A moment bootstrap for the two-orbital Hubbard model on the triangular lattice at n = 3

Spin-½ electrons move on an infinite two-dimensional lattice. Each site i also has a second orbital, labelled i′. The bond vectors, in the lattice basis, are (1,0), (0,1), (1,1). Each site has six bonds.

  H = Σ_bonds [−t T_ij − t′ T_i′j′] + Σ_sites [U d_i + U₂ d_i′ + U′ n_i n_i′],

with T_ij = Σ_σ (c†_iσ c_jσ + h.c.), n_i = n_i↑ + n_i↓ and d_i = n_i↑ n_i↓. Here t = 1, t′ = 1, U = 4, U₂ = 4 and U′ = 4. There are n = 3 electrons per site, and e is the ground-state energy per site. Which families of operators raise the lower bound on e most?

Bounds on e are rounded outwards (lower ones down, upper ones up). Gaps and percentages come from the rounded bounds.

For any operators O_a, the matrix ⟨O_a† O_b⟩ is positive semidefinite. The expectation values (moments) of a ground state averaged over the symmetries of H obey this. So the least energy of all symmetric moments that do, and that have the given density, is a lower bound, which a sum of squares certifies. Sites are named by position, so 10 is the site at (1,0). The equations of motion
  [c↑(11), H] = −[c↑(00) + c↑(01) + c↑(10) + c↑(12) + c↑(21) + c↑(22)] + 4 n↓(11) c↑(11) + 4 n(11′) c↑(11),
  [c↑(11′), H] = −[c↑(00′) + c↑(01′) + c↑(10′) + c↑(12′) + c↑(21′) + c↑(22′)] + 4 n↓(11′) c↑(11′) + 4 n(11) c↑(11′)
suggest which O to try.

Positive density matrices on single bonds, kept throughout, give e ≥ 6.9172. At that optimum the amplitudes g = ⟨c†_i↑ c_j↑⟩ around the unprimed orbital of a site have Σg² = 6 × 0.2466² ≈ 0.365, above Pauli's limit ⟨n↑⟩(1 − ⟨n↑⟩) = 0.750 × 0.250 ≈ 0.188. Operators are taken from windows: those of radius 0 and 1, counted in bonds, around the sites 00 01 hold 2 and 10 sites. Taking as O every c_i and c†_i in the largest window gives 9.3746. That optimum has Σg² = 6 × 0.114² ≈ 0.078. The orbital is empty, spin up, spin down or doubly occupied with probabilities 0.007, 0.243, 0.243 and 0.507, for which Cauchy–Schwarz allows 0.243(√0.007 + √0.507)² ≈ 0.154. Adding all on-site c†cc gives 9.9302.

Upper bounds come from trial states. Uncorrelated sites, filled at random so as to minimize just the on-site terms, have energy 12. A Hartree–Fock state in a quadrupled cell (local spins up to 0.27 per orbital, a net spin of 0.06 per site, orbital occupations that differ by up to 0.44 on equivalent sites) gives e ≤ 11.0124. Separate strips holding 11/15 of the bonds, in matrix-product states of bond dimension 120, give e ≤ 11.0517. A gap is the distance from a lower bound to 11.0124, relative to the energy 12 − 11.0124 = 0.9876 gained over the uncorrelated sites.

Each round now tries every remaining family and keeps the best. One-site operators fill the window of radius 1, and the others that of radius 0, which has 1 bond. Here a pair i, j is a bond; ñ_i = n_i − 1; b_iσ = (2n_i,−σ − 1)c_iσ; S is the spin. Adjoints and all spin components are included, and an index may be primed. A ground state also has ⟨[H, O]⟩ = 0, which is tried for number-conserving O of low degree whose equation needs no new moments. Each entry is the rise of the rounded lower bound, in percent of the distance 1.0822 from 9.9302 to the upper bound, and 0 stands for anything under 0.05.
family | new moments at first | round 1 | round 2 | round 3 | round 4 | round 5
{n_i, n_i², S_i S_i′, c†_i c_i′, S_i, c†_i c_j} | 254 | 0 | 0 | 0 | 0 | 0
{c_i c_i, c_i c_j} | 70 | 0 | 0 | 0 | 0 | 0
ñ_i c_j | 194 | 0 | 0.2 | kept | kept | kept
S_i c_j | 234 | 0.1 | kept | kept | kept | kept
c†_i c_j c_j | 194 | 0 | 0.1 | 0.1 | kept | kept
S_i S_j | 0 | 0 | 0 | 0 | 0 | 0
ñ_i ñ_j | 0 | 0 | 0 | 0 | 0 | 0
{c†_i b_j, b†_i b_j} | 0 | 0 | 0 | 0 | 0 | 0
S_i b_j | 234 | 0 | 0.2 | 0.1 | 0.1 | 0.1
ñ_i b_j | 194 | 0 | 0.1 | 0.1 | 0.2 | 0.1
⟨[H, O]⟩ = 0 | 0 | 0 | 0 | 0 | 0.2 | kept

In the ladder each row adds to those above it. The last columns are some uncertified means at one optimum. Sums and limits use their unrounded values.
added | moments | largest matrix | seconds for this solve alone | lower bound | gap | d_i | d_i′ | n_i n_i′ | T_ij | T_i′j′ | Σg² | its Cauchy–Schwarz limit
bonds only | 512 | 36 | 0.4 | 6.9172 | 415% | 0.550 | 0.550 | 2.108 | 0.986 | 0.986 | 0.365 | 0.186
c_i | 524 | 36 | 0.6 | 9.3746 | 166% | 0.507 | 0.507 | 2.014 | 0.456 | 0.456 | 0.078 | 0.154
on-site c†cc | 744 | 100 | 1 | 9.9302 | 110% | 0.520 | 0.520 | 2.080 | 0.425 | 0.425 | 0.068 | 0.171
S_i c_j | 978 | 108 | 2 | 9.9318 | 109% | 0.521 | 0.521 | 2.078 | 0.425 | 0.425 | 0.068 | 0.172
ñ_i c_j | 1172 | 116 | 3 | 9.9345 | 109% | 0.522 | 0.522 | 2.078 | 0.425 | 0.425 | 0.068 | 0.173
c†_i c_j c_j | 1366 | 124 | 4 | 9.9360 | 109% | 0.522 | 0.522 | 2.078 | 0.425 | 0.425 | 0.068 | 0.173
⟨[H, O]⟩ = 0 | 1366 | 124 | 4 | 9.9384 | 109% | 0.522 | 0.522 | 2.079 | 0.425 | 0.425 | 0.068 | 0.173
S_i b_j | 1576 | 132 | 6 | 9.9400 | 109% | 0.522 | 0.522 | 2.078 | 0.425 | 0.425 | 0.068 | 0.173
A spin with six neighbours has Σ_j S_i·S_j ≥ −2. In the row 'c_i', the unprimed orbital of a site holds a spin with probability 0.486, which allows −0.972, yet the sum is −1.063. The later rows respect this to 0.01 on that orbital.

From the bound 9.9400 after round 5, leaving out c_i costs 2.6098; on-site c†cc costs 0.5320; S_i c_j costs 0.0073; ñ_i c_j costs 0.0056; c†_i c_j c_j costs 0.0046; ⟨[H, O]⟩ = 0 costs 0.0032; S_i b_j costs 0.0016.

The gap 1.0724 of the best bound splits among the terms of H by the difference of their uncertified means:
term | coefficient per site | mean in the bound | in the best trial state | part of the gap
d_i | 4 | 0.5221 | 0.6263 | 0.417
d_i′ | 4 | 0.5221 | 0.4889 | −0.133
n_i n_i′ | 4 | 2.0777 | 2.1585 | 0.323
T_ij | −3 | 0.4246 | 0.2660 | 0.476
T_i′j′ | −3 | 0.4246 | 0.4283 | −0.011

Result: 9.9400 ≤ e ≤ 11.0124, a gap of 109%.